The ground-state spin of Cu₆Cr₄Ni as a pair of 5-rings joined through a linking site

Sites 1, 2, 5, 6, 7, 10 are Cu²⁺ (s = 1/2); sites 3, 4, 8, 9 are Cr³⁺ (s = 3/2); site 11 is Ni²⁺ (s = 1). H = Σ J Sᵢ·Sⱼ over 12 bonds (model values, cm⁻¹):
J = 60 on 1–11, 6–11
J = 40 on 1–2, 1–5, 6–7, 6–10
J = 20 on 2–3, 4–5, 7–8, 9–10
J = 4 on 3–4, 8–9
Without diagonalizing, which total spin from 0 to 10 has the least energy E(S)? M is the total Sᶻ.

Bounds are rounded outwards (lower ones down, upper ones up). Differences and the percentage come from the printed bounds.

Lieb–Mattis fails on the loop 1–2–3–4–5–1, with its 5 antiferromagnetic bonds. A best collinear state turns 2, 5, 7, 10, 11 down and frustrates 3–4, 8–9, for an energy −178 + 2×18 = −142 and |M| = 4.

S(A) sums the spins on the sites A, and a ⊗ b → c gives the sizes of two spins and of their sum. In a coupled state Sᵢ acts as gᵢS(A) (projection theorem), with g = 1 at first. Joining A to B adds the energy K times the product S(A)·S(B), where K = Σ J gᵢgⱼ over the bonds between them:
  Align S(1,6) to 1: g = 1/2.
  S₉ with S₁₀, 3/2 ⊗ 1/2 → 1: product (2 − 3.75 − 0.75)/2 = −1.25, K = 20, energy −25; g scales by (3.75 − 1.25)/2 = 5/4 and −1/4.
  S₄ with S₅, 3/2 ⊗ 1/2 → 1: product (2 − 3.75 − 0.75)/2 = −1.25, K = 20, energy −25; g scales by (3.75 − 1.25)/2 = 5/4 and −1/4.
  S₈ with S(9,10), 3/2 ⊗ 1 → 1/2: product (0.75 − 3.75 − 2)/2 = −2.5, K = 4×(5/4) = 5, energy −12.5; g scales by (3.75 − 2.5)/0.75 = 5/3 and −2/3.
  S₂ with S(4,5), 1/2 ⊗ 1 → 3/2: product (3.75 − 0.75 − 2)/2 = 0.5, K = 0, energy 0; g scales by (0.75 + 0.5)/3.75 = 1/3 and 2/3.
  S(2,4,5) with S₃, 3/2 ⊗ 3/2 → 0: product (0 − 3.75 − 3.75)/2 = −3.75, K = 20×(1/3) + 4×(5/6) = 10, energy −37.5.
  S₇ with S(8,9,10), 1/2 ⊗ 1/2 → 0: product (0 − 0.75 − 0.75)/2 = −0.75, K = 20×(5/3) = 100/3, energy −25.
  S(1,6) with S₁₁, 1 ⊗ 1 → 0: product (0 − 2 − 2)/2 = −2, K = 2×60×(1/2) = 60, energy −120.
So min E ≤ −3×25 − 12.5 − 37.5 − 120 = −245, with S = 0. A matrix-product state certifies E(0) ≤ −255.01. Any sector with a lower bound above that is out.

Split H − (106/3)M into solvable pieces, whose minima add up to a lower bound. M′ is a piece's own M:
  (10/3) S₁·S₁₁ − 5M′ is least at 1/2 ⊗ 1 → 1/2: (10/3)×(−1) − 5×(1/2) = −35/6; likewise S₆·S₁₁
  (38/3) S₂·S₃ − (76/3)M′ is least at 1/2 ⊗ 3/2 → 1: (38/3)×(−5/4) − (76/3)×1 = −247/6; likewise S₄·S₅, S₇·S₈ and S₉·S₁₀
  (10/3) S₁·S(2,5) − 5M′ is least at 1/2 ⊗ 1 → 1/2: (10/3)×(−1) − 5×(1/2) = −35/6; likewise S₆·S(7,10)
  (94/3) S₁·S(2,5,11) is least at 1/2 ⊗ 2 → 3/2: (94/3)×(−3/2) = −47; likewise S₆·S(7,10,11)
  (16/3) S₂·S(1,3) is least at 1/2 ⊗ 2 → 3/2: (16/3)×(−3/2) = −8; likewise S₅·S(1,4), S₇·S(6,8) and S₁₀·S(6,9)
  2 S₃·S(2,4) − 5M′ is least at 3/2 ⊗ 2 → 3/2: 2×(−3) − 5×(3/2) = −27/2; likewise S₄·S(3,5), S₈·S(7,9) and S₉·S(8,10)
  (76/3) S₁₁·S(1,6) − (76/3)M′ is least at 1 ⊗ 1 → 0: (76/3)×(−2) − (76/3)×0 = −152/3
Bonds in several pieces get their full J: 94/3 + 16/3 + 10/3 = 40 on 1–2; 94/3 + 76/3 + 10/3 = 60 on 1–11; 38/3 + 16/3 + 2 = 20 on 2–3; 2×2 = 4 on 3–4 (and bonds equivalent by symmetry). The pieces' fields total 76/3 + 2×5 = 106/3 on every site. The sum is −2×35/6 − 4×247/6 − 2×35/6 − 2×47 − 4×8 − 4×27/2 − 152/3 = −1256/3, so at M = S, E(S) ≥ −1256/3 + (106/3)S. That reaches −255.01 at S ≈ 4.63, and excludes S ≥ 5.

A moment bound minimizes ⟨H⟩ requiring only ⟨O†O⟩ ≥ 0 for spin polynomials O of a given degree (at degree 3, scalars and vectors on connected sites), and that S² acts as S(S+1) in the moments used. Optimality adds two facts about a sector's lowest state: ⟨[H, Sᵢ·Sⱼ×Sₖ]⟩ = 0, and ⟨[O, [H, O]]⟩ ≥ 0 for O = Σ c Sᵢ·Sⱼ. Certified bounds on E(S) (costs are for S = 0), with a dash where one wasn't run:
S | multiplets | degree 1 (15 moments, <0.1 s) ≥ | degree 2 (234, 0.1 s) ≥ | + optimality (234, 0.2 s) ≥ | + degree 3 (421, 0.5 s) ≥ | trial ≤
0 | 438 | −377.45 | −256.10 | −255.50 | −255.03 | −255.01
1 | 1168 | −382.50 | −252.85 | −252.06 | −251.20 | −249.61
2 | 1534 | −382.25 | −246.51 | – | – | –
3 | 1492 | −378.80 | −237.40 | – | – | –
4 | 1164 | −372.20 | −225.52 | – | – | –
The spins not listed are already excluded.

Degree 1 removes none; degree 2 removes S = 1 to 4. E(0) is enclosed to 0.02 cm⁻¹ (0.0078% of 255.01). So the ground state has S = 0, and not the collinear 4. The lowest level of another spin lies between −251.2 + 255.01 = 3.81 and −249.61 + 255.03 = 5.42 cm⁻¹ higher.

Uncertified, symmetrized ⟨Sᵢ·Sⱼ⟩ at S = 0 in the last relaxation (trial state in brackets), for one bond of each symmetry class: −0.13 (−0.13) on 1–2, −0.94 (−0.94) on 1–11, −1.20 (−1.20) on 2–3, −3.08 (−3.08) on 3–4.